Boundary terms in a cluster bound for the Hubbard model on the kagome lattice at n = 1

Spin-½ electrons move on an infinite two-dimensional lattice with sites A, B and C in each cell. Each cell's bonds, with the far end's cell offset in brackets, are A–B, A–C, B–C, B–A(1,0), C–A(0,1), B–C(1,−1). Each site has four bonds.

  H = −Σ_bonds t T_ij + Σ_sites U d_i,

with T_ij = Σ_σ (c†_iσ c_jσ + h.c.), n_i = n_i↑ + n_i↓ and d_i = n_i↑ n_i↓. Here t = 1 and U = 6. There is n = 1 electron per site, and e is the ground-state energy per site.

Take the cluster A01 B01 C01 C10 A11, with sites numbered 1 to 5 in that order. Sites are named by position, so B10 is site B of cell (1,0). Which equalities between the means of equivalent operators raise its lower bound on e most, once the weights of H's own terms are optimized?

Bounds are rounded outwards (lower ones down, upper ones up). Gaps and percentages come from the printed numbers.

Averaging a ground state over the lattice's symmetries keeps its energy and gives equivalent terms equal means. All sites are equivalent. So if a cluster operator h has the same total coefficient, for each type of term, as one cell of H − μ Σ n_i, then 3e − 3μ = ⟨h⟩, which is at least the lowest level λ of h over all sectors of particle number and Sᶻ. Each bound has its own best μ, and a cluster's means refer to a mixture of the lowest states of h with the right density. The cluster has the bonds 12 13 23 24 25 45. Equal weights give
  h = −(T_12 + T_13 + T_23 + T_24 + T_25 + T_45) + 3.6(d_1 + d_2 + d_3 + d_4 + d_5) − μ[0.6(n_1 + n_2 + n_3 + n_4 + n_5)],
and e ≥ −0.9547 at μ ≈ 3.76. The largest sector has 100 states. Some of the means that should agree are (uncertified)
  T_12 0.816, T_13 0.838;
  n_1 1.018, n_2 0.927.
The optimized weights, at μ = 3.76, round to
  h = −4.99(T_12 + T_23 + T_24 + T_25)/4 − 1.01(T_13 + T_45)/2 + 7.96(d_1 + d_3 + d_4 + d_5)/4 + 10.04 d_2 − 5.52(n_1 + n_3 + n_4 + n_5)/4 − 5.76 n_2.
With 0, 1, 2, … electrons the lowest levels are about 0.00, −6.98, −10.69, −12.39, −13.76, −13.959, −13.921, −12.94, −11.98, −10.01, −4.56. The proved minimum gives e ≥ [−13.9589 + 3.76 × 3]/3 ≥ −0.8930.

Upper bounds come from trial states. Uncorrelated sites, filled at random so as to minimize just the on-site terms, have energy 0. A Hartree–Fock state in a doubled cell (local spins up to 0.42, hardly any net spin) gives e ≤ −0.4855. Separate strips holding 8/9 of the bonds, in matrix-product states of bond dimension 120, give e ≤ −0.5479. A gap is the distance from a lower bound to −0.5479, relative to the energy 0.5479 gained over the uncorrelated sites.

If operators F and G are equivalent in the lattice, a multiple of F − G may be added to h, and the best one forces ⟨F⟩ = ⟨G⟩. Below, operators are averaged over the permutations generated by (4 5), (1 3) and (1 4)(3 5). We write S_i for the spin at i, X_ij = Σ_σ (c†_iσ c_jσ + h.c.) n_i,−σ, S_ij = ½ c†_i σ c_j + h.c. (σ being the Pauli matrices) and R_kij = c†_k↑ c†_k↓ (c_i↓ c_j↑ + c_j↓ c_i↑) + h.c. For the five types of operator whose means disagree most, among simple ones on up to three orbitals, imposing just the most violated relation gives
  S_1·S_23 − S_2·S_13, with mean 0.053: e ≥ −0.8829;
  X_13 − X_21, with mean 0.026: e ≥ −0.8764;
  n_1 n_2 − n_1 n_3, with mean 0.023: e ≥ −0.8848;
  d_2 T_13 − d_1 T_23, with mean 0.015: e ≥ −0.8901;
  n_1 d_2 − n_1 d_3, with mean 0.014: e ≥ −0.8800.
Each step below makes such trials and keeps the best, reoptimizing all coefficients. An arrow is a translation, and ~ another symmetry.
step | F | G | their sites | ⟨F⟩, ⟨G⟩ before | both after | lower bound | its rise as a share of the starting gap
1 | X_13 | X_21 | A01 C01 ~ B01 A01 | 0.437, 0.411 | 0.406 | −0.8764 | 4.8%
2 | S_1·S_23 | S_2·S_13 | A01 B01 C01 ~ B01 A01 C01 | −0.140, −0.189 | −0.164 | −0.8680 | 2.4%
3 | S_1·S_3 | S_1·S_2 | A01 C01 ~ A01 B01 | −0.159, −0.167 | −0.165 | −0.8654 | 0.8%
4 | n_1 S_2·S_3 | n_2 S_1·S_3 | A01 B01 C01 ~ B01 A01 C01 | −0.127, −0.134 | −0.133 | −0.8633 | 0.6%
5 | n_2 T_13 | n_1 T_23 | B01 A01 C01 ~ A01 B01 C01 | 0.697, 0.686 | 0.692 | −0.8626 | 0.2%
6 | R_123 | R_213 | A01 B01 C01 ~ B01 A01 C01 | 0.120, 0.114 | 0.118 | −0.8624 | 0.1%

At step 4 the largest mismatch, 0.012 between n_2 T_13 and n_1 T_23, would have gained 0.0008, against 0.0021 for the one kept.

Optimizing the weights of H's terms imposes 3 relations and gives −0.8930. Whole families, with P_ij = c†_i↑ c†_i↓ c_j↓ c_j↑ + h.c. and Y_ij = Σ_σ (c†_iσ c_jσ + h.c.)(n_i,−σ − n_j,−σ)², add to that:
family | more relations | lower bound | share of that gap closed
+ X_ij | 2 | −0.8721 | 6.1%
+ n_i d_j | 2 | −0.8796 | 3.9%
+ S_k·S_ij | 1 | −0.8829 | 2.9%
+ d_k S_i·S_j | 1 | −0.8844 | 2.5%
+ n_i n_j | 1 | −0.8848 | 2.4%
+ d_i d_j | 1 | −0.8857 | 2.1%
+ P_ij | 1 | −0.8899 | 0.9%
+ d_k T_ij | 1 | −0.8901 | 0.8%
+ S_i·S_j | 1 | −0.8902 | 0.8%
+ n_k T_ij | 1 | −0.8924 | 0.2%
+ R_kij | 1 | −0.8924 | 0.2%
+ Y_ij | 1 | −0.8927 | 0.1%
+ the families on up to two orbitals together | 9 | −0.8645 | 8.3%
+ the families on up to three orbitals together | 15 | −0.8614 | 9.2%
The first eight families' largest mismatches at the optimized weights are X_13 0.437 against X_21 0.411; n_1 d_2 0.092 against n_1 d_3 0.078; S_1·S_23 −0.142 against S_2·S_13 −0.195; d_1 S_2·S_3 0.002 against d_2 S_1·S_3 −0.009; n_1 n_2 0.938 against n_1 n_3 0.915; d_1 d_2 0.005 against d_1 d_3 0.0001; P_12 0.058 against P_13 0.048; d_2 T_13 0.045 against d_1 T_23 0.030.
The family n_k S_i·S_j, with one relation, gains next to nothing alone and has no row. The last row took 0.3 s from a warm start, and the six chosen relations reach 97% of its gain over their starting point.

The gap 0.3135 of the best bound splits among the terms of H by the difference of their uncertified means:
term | coefficient per site | mean in the bound | in the best trial state | part of the gap
d_i | 6 | 0.12579 | 0.08700 | −0.2327
T_ij | −2 | 0.80806 | 0.53497 | 0.5462

Result: −0.8614 ≤ e ≤ −0.5479, a gap of 57%. The lower bound comes from adding the families on up to three orbitals together, by a separate certificate that is not shown. The best mean-field energy found, −0.4855, is too high by 0.0624 to 0.3759.